A moment hierarchy for spins 3/2 on a 12-site fragment of the simple cubic lattice

All 12 sites have spin s = 3/2. H = Σ J Sᵢ·Sⱼ over 17 bonds:
J = 1 on 1–2, 1–6, 2–3, 2–7, 3–9, 4–5, 4–6, 5–7, 5–10, 6–7, 6–8, 6–11, 7–9, 7–12, 8–9, 10–12, 11–12
It has 1.7×10⁷ states and 8 site symmetries. Enclose its ground-state energy E₀.

Bounds, including those in the coupled state's steps, are rounded outwards (lower ones down, upper ones up). Gaps and percentages come from the printed bounds.

Luttinger–Tisza. As a matrix, J + diag(μ) ⪰ 0 for μ = 2 on {1,3,4,8,10,11}, 3 on {2,5,9,12} and 5 on {6,7}. Then H + ½Σ μSᵢ² is a sum of squares, and E₀ ≥ −½Σ μ s(s+1) = −½(6×2×3.75 + 4×3×3.75 + 2×5×3.75) ≥ −63.750. With s² instead, unentangled states have ⟨H⟩ ≥ −38.250.

Or split H into solvable pieces and their symmetry images, and add up the minima. S(A) sums the spins on the sites A:
  S₆·S(1,4,7,8,11) ≥ −(3/2)×(15/2 + 1) = −12.75
  S₂·S(1,3,7) ≥ −(3/2)×(9/2 + 1) = −8.25; likewise S₅·S(4,7,10), S₉·S(3,7,8) and S₁₂·S(7,10,11)
So E₀ ≥ −12.75 − 4×8.25 = −45.75. Luttinger–Tisza's optimum would make S₆·S(1,4,7,8,11) ≈ −18.8, below its minimum.

From above, couple spins of sizes a and b to c (a ⊗ b → c), step by step. In a coupled state Sᵢ acts as gᵢS(A) (projection theorem), with g = 1 at first. Joining A to B adds the energy K times the product S(A)·S(B), where K = Σ J gᵢgⱼ over the bonds between them:
  Align S(3,7,8) to 9/2: g = 1/3.
  Align S(4,11) to 3: g = 1/2.
  Align S(5,12) to 3: g = 1/2.
  S(3,7,8) with S₉, 9/2 ⊗ 3/2 → 3: product (12 − 24.75 − 3.75)/2 = −8.25, K = 3×1×(1/3) = 1, energy −8.25; g scales by (24.75 − 8.25)/12 = 11/8 and −3/8.
  S₁ with S(3,7,8,9), 3/2 ⊗ 3 → 9/2: product (24.75 − 3.75 − 12)/2 = 4.5, K = 0, energy 0; g scales by (3.75 + 4.5)/24.75 = 1/3 and 2/3.
  S(1,3,7,8,9) with S₂, 9/2 ⊗ 3/2 → 3: product (12 − 24.75 − 3.75)/2 = −8.25, K = 1×(1/3) + 2×1×(11/36) = 17/18, energy −187/24; g scales by (24.75 − 8.25)/12 = 11/8 and −3/8.
  S(1,2,3,7,8,9) with S(4,11), 3 ⊗ 3 → 6: product (42 − 12 − 12)/2 = 9, K = 0, energy 0; g scales by 1/2 and 1/2.
  S(1,2,3,4,7,8,9,11) with S₆, 6 ⊗ 3/2 → 9/2: product (24.75 − 42 − 3.75)/2 = −10.5, K = 1×(11/48) + 2×1×(1/4) + 2×1×(121/576) = 331/288, energy −2317/192; g scales by (42 − 10.5)/24.75 = 14/11 and −3/11.
  S(1,2,3,4,6,7,8,9,11) with S₁₀, 9/2 ⊗ 3/2 → 6: product (42 − 24.75 − 3.75)/2 = 6.75, K = 0, energy 0; g scales by (24.75 + 6.75)/42 = 3/4 and 1/4.
  S(1,2,3,4,6…11) with S(5,12), 6 ⊗ 3 → 3: product (12 − 42 − 12)/2 = −21, K = 2×1×(21/88)×(1/2) + 2×1×(77/384)×(1/2) + 2×1×(1/4)×(1/2) = 2911/4224, energy < −14.472.
So E₀ ≤ −8.25 − 187/24 − 2317/192 − 14.472 < −42.581, with S = 3.

Matrix-product states of spin 3 keeping 10, 30 and 100 multiplets (1 s) certify E₀ ≤ −44.208, −44.264 and −44.264. From below, minimize ⟨H⟩ over moments that obey ⟨O†O⟩ ≥ 0 for O in a growing span of operators, and two commutator conditions that any ground state meets. Quadratics are Sᵢ·Sⱼ, Sᵢ×Sⱼ and the symmetric traceless tensors SᵢᵃSⱼᵇ (also with i = j). Gaps are relative to the best trial energy, −44.264:
  the identity and the 12 spins, which is Luttinger–Tisza with the best μ (19 moments, <0.1 s): E₀ ≥ −63.750, gap 44%
  + quadratics on the 17 bonds (137 moments, <0.1 s): E₀ ≥ −45.389, gap 2.5%
  + quadratics on 43 pairs within distance 2 (363 moments, 0.2 s): E₀ ≥ −44.488, gap 0.51%
  + quadratics on all 66 pairs (441 moments, 0.5 s): E₀ ≥ −44.385, gap 0.27%
  + ⟨[H, Sᵢ·Sⱼ×Sₖ]⟩ = 0 (441 moments, 0.4 s): E₀ ≥ −44.378, gap 0.26%
  + ⟨[O†, [H, O]]⟩ ≥ 0 (441 moments, 1 s): E₀ ≥ −44.356, gap 0.21%
  + Sᵢ(Sⱼ·Sₖ) and Sᵢ·Sⱼ×Sₖ on connected sites (1643 moments, 4 s): E₀ ≥ −44.277, gap 0.029%
So −3.6898 ≤ E₀/12 ≤ −3.6886. Entanglement gains at least −38.25 + 44.264 = 6.014, and the enclosure's width, 0.013, is 0.22% of that.

The quadratics gain 19.365 in reaching −44.385. That bound falls to −45.853 (8% of the gain lost) without Sᵢ·Sⱼ, falls to −54.202 (51% of the gain lost) without Sᵢ×Sⱼ and barely changes without the tensors.

Uncertified mean ⟨Sᵢ·Sⱼ⟩ in the last relaxation (trial state in brackets), for 37 of the 66 pairs:
  distance 1: −2.78 (−2.78) on 4 pairs like 1–2, −2.51 (−2.51) on 4 pairs like 1–6, −2.75 (−2.75) on 4 pairs like 2–3, −2.43 (−2.43) on 4 pairs like 2–7, −2.38 (−2.38) on 6–7
  distance 2: 2.14 (2.14) on 4 pairs like 1–3, 2.08 (2.08) on 4 pairs like 1–4
  distance 3: −2.00 (−2.00) on 8 pairs like 1–5
  distance 4: 1.95 (1.95) on 4 pairs like 1–10
The pieces' gap of 3.4% arises as the trial state's unrounded correlations give S₆·S(1,4,7,8,11) ≈ −12.42 against −12.75 and S₂·S(1,3,7) ≈ −7.96 against −8.25.

With ⟨H⟩ at most the trial energy, quadratics and commutators certify that in any ground state ⟨Sᵢ·Sⱼ⟩ on 6–7 is in [−2.45, −2.28], below the unentangled limit −2.25. Likewise 11.6 ≤ S(S+1) ≤ 12.6, so the total spin is 3. As no loop is frustrated, Lieb–Mattis agrees.